Lower bounds from spin-reflection positivity for an open sawtooth chain of 5 triangles in the attractive Hubbard model

The 11 sites have one orbital each, and the 15 bonds are 1–2–3–4–5–6, 1–7, 2–7, 2–8, 3–8, 3–9, 4–9, 4–10, 5–10, 5–11 and 6–11. The Hamiltonian is H = −t Σ hᵢⱼ + U Σ nᵢ↑nᵢ↓, where hᵢⱼ = Σσ (c†ᵢσ cⱼσ + h.c.) hops along a bond. Here t = 1 and U = −8, so energies are in units of t.

E(N) is the lowest energy of this finite lattice model with N electrons. We certify E(12) and its even neighbours.

Bounds are rounded outwards (lower ones down, upper ones up), unless marked ≈. Differences and percentages come from the printed numbers, and errors marked < are rounded up.

Every multiplet of 12 electrons has a state with six of each spin. Its amplitudes form a 462×462 matrix W, indexed by the up and down occupations a and b. H acts as L(W) = TW + WT + D∘W, where T is the one-body operator for six spinless fermions, ∘ multiplies entries and D(a, b) = −8a·b. So D is minus a Gram matrix.

Replacing a Hermitian W by |W| can't raise that term and changes no other, so some lowest state has W₀ ⪰ 0 (Lieb). If W ≻ 0 and L(W) ⪰ eW, then E(12) tr(W₀W) = tr(W₀L(W)) ≥ e tr(W₀W). This matrix form of Barta's bound needs only 462×462 factorizations for 213,444 amplitudes. The one-electron levels are −3.027, −2.446, −1.631, −0.797, −0.201, 1 (twice), 1.265, 1.370, 1.594 and 1.872. W = 1 has L(W) = 2T − 48, so the lowest six give e ≈ 2×(−7.102) − 48 = −62.204. The best determinant found gives −50.70869 and a converged Lanczos vector −52.29992. Errors below are measured from the latter, as shares of the correlation energy between the two, 1.59123.

The matrix exp(−βT) is a number-projected BCS state, and multiplying its entries by exp(−gD), a Gutzwiller factor, keeps it positive. With tr W² = 1 and δ = 10⁻⁷ added to the diagonal, the largest e and the Rayleigh quotient bracket E(12) (a dash is below −200):

β | g = 0 | g = 0.05 | g = 0.1 | g = 0.2 | g = 0.3
0.1 | [−57.5, −50.5] | [−58.8, −49.8] | [−59.9, −49.3] | [−61.1, −48.6] | [−61.7, −48.2]
0.2 | [−54.1, −51.67] | [−56.1, −51.0] | [−57.8, −50.3] | [−60.0, −49.1] | [−61.2, −48.5]
0.3 | [−67, −51.70] | [−54.0, −51.73] | [−56.1, −51.0] | [−59.0, −49.6] | [−60.7, −48.8]
0.5 | [−124, −50.2] | [−61.2, −51.85] | [−53.6, −51.89] | [−57.4, −50.4] | [−59.8, −49.2]
1 | [–, −46.4] | [−86, −50.2] | [−58.7, −51.90] | [−55.3, −51.34] | [−58.5, −49.8]
2 | [–, −44.1] | [−105, −48.6] | [−66, −51.1] | [−59.5, −51.57] | [−59.3, −50.1]

The best lower bound here, at β = 0.5 and g = 0.1, errs by 82%, and the best upper bound, at β = 1 and g = 0.1, by 25%. Lanczos vectors grown from W = 1 needn't be positive, so δ is tuned for their lower bounds.

steps | least eigenvalue of W | δ | E(12) ≥ | error | E(12) ≤ | error
4 | −0.005 | 0.03 | −54.26 | 123% | −51.850 | 28%
8 | −0.01 | 0.03 | −54.50 | 138% | −52.197 | 6.5%
12 | −0.003 | 0.03 | −56.17 | 243% | −52.276 | 1.5%
16 | −0.002 | 0.01 | −57.10 | 302% | −52.2946 | 0.33%
24 | −4×10⁻⁴ | 0.003 | −54.85 | 160% | −52.29912 | 0.050%
32 | −4×10⁻⁴ | 0.001 | −53.32 | 64% | −52.29977 | 0.0094%
48 | 3×10⁻⁵ | 10⁻⁵ | −52.327 | 1.7% | −52.29992 | <0.0007%

After 140 Lanczos steps, W's eigenvalues begin 0.322, 0.322, 0.198, 0.193 and 0.173. With δ = 10⁻⁹ it proves −52.29993 ≤ E(12) ≤ −52.29992, in 2.7 s. Other sectors go the same way.

N | size of W | free electrons | E(N) ≥ | E(N) ≤ | E(N) − E(N − 2)
6 | 165 | −14.208 | −28.2699 | −28.2698 | –
8 | 330 | −15.802 | −36.6703 | −36.6702 | [−8.4005, −8.4003]
10 | 462 | −16.204 | −44.7524 | −44.7523 | [−8.0822, −8.0820]
12 | 462 | −14.204 | −52.3000 | −52.2999 | [−7.5477, −7.5475]
14 | 330 | −12.204 | −59.8108 | −59.8107 | [−7.5109, −7.5107]
16 | 165 | −9.674 | −67.1565 | −67.1564 | [−7.3458, −7.3456]

So at N = 12 the next pair costs 0.0366 to 0.0370 more than the last, against 0.000 for free electrons.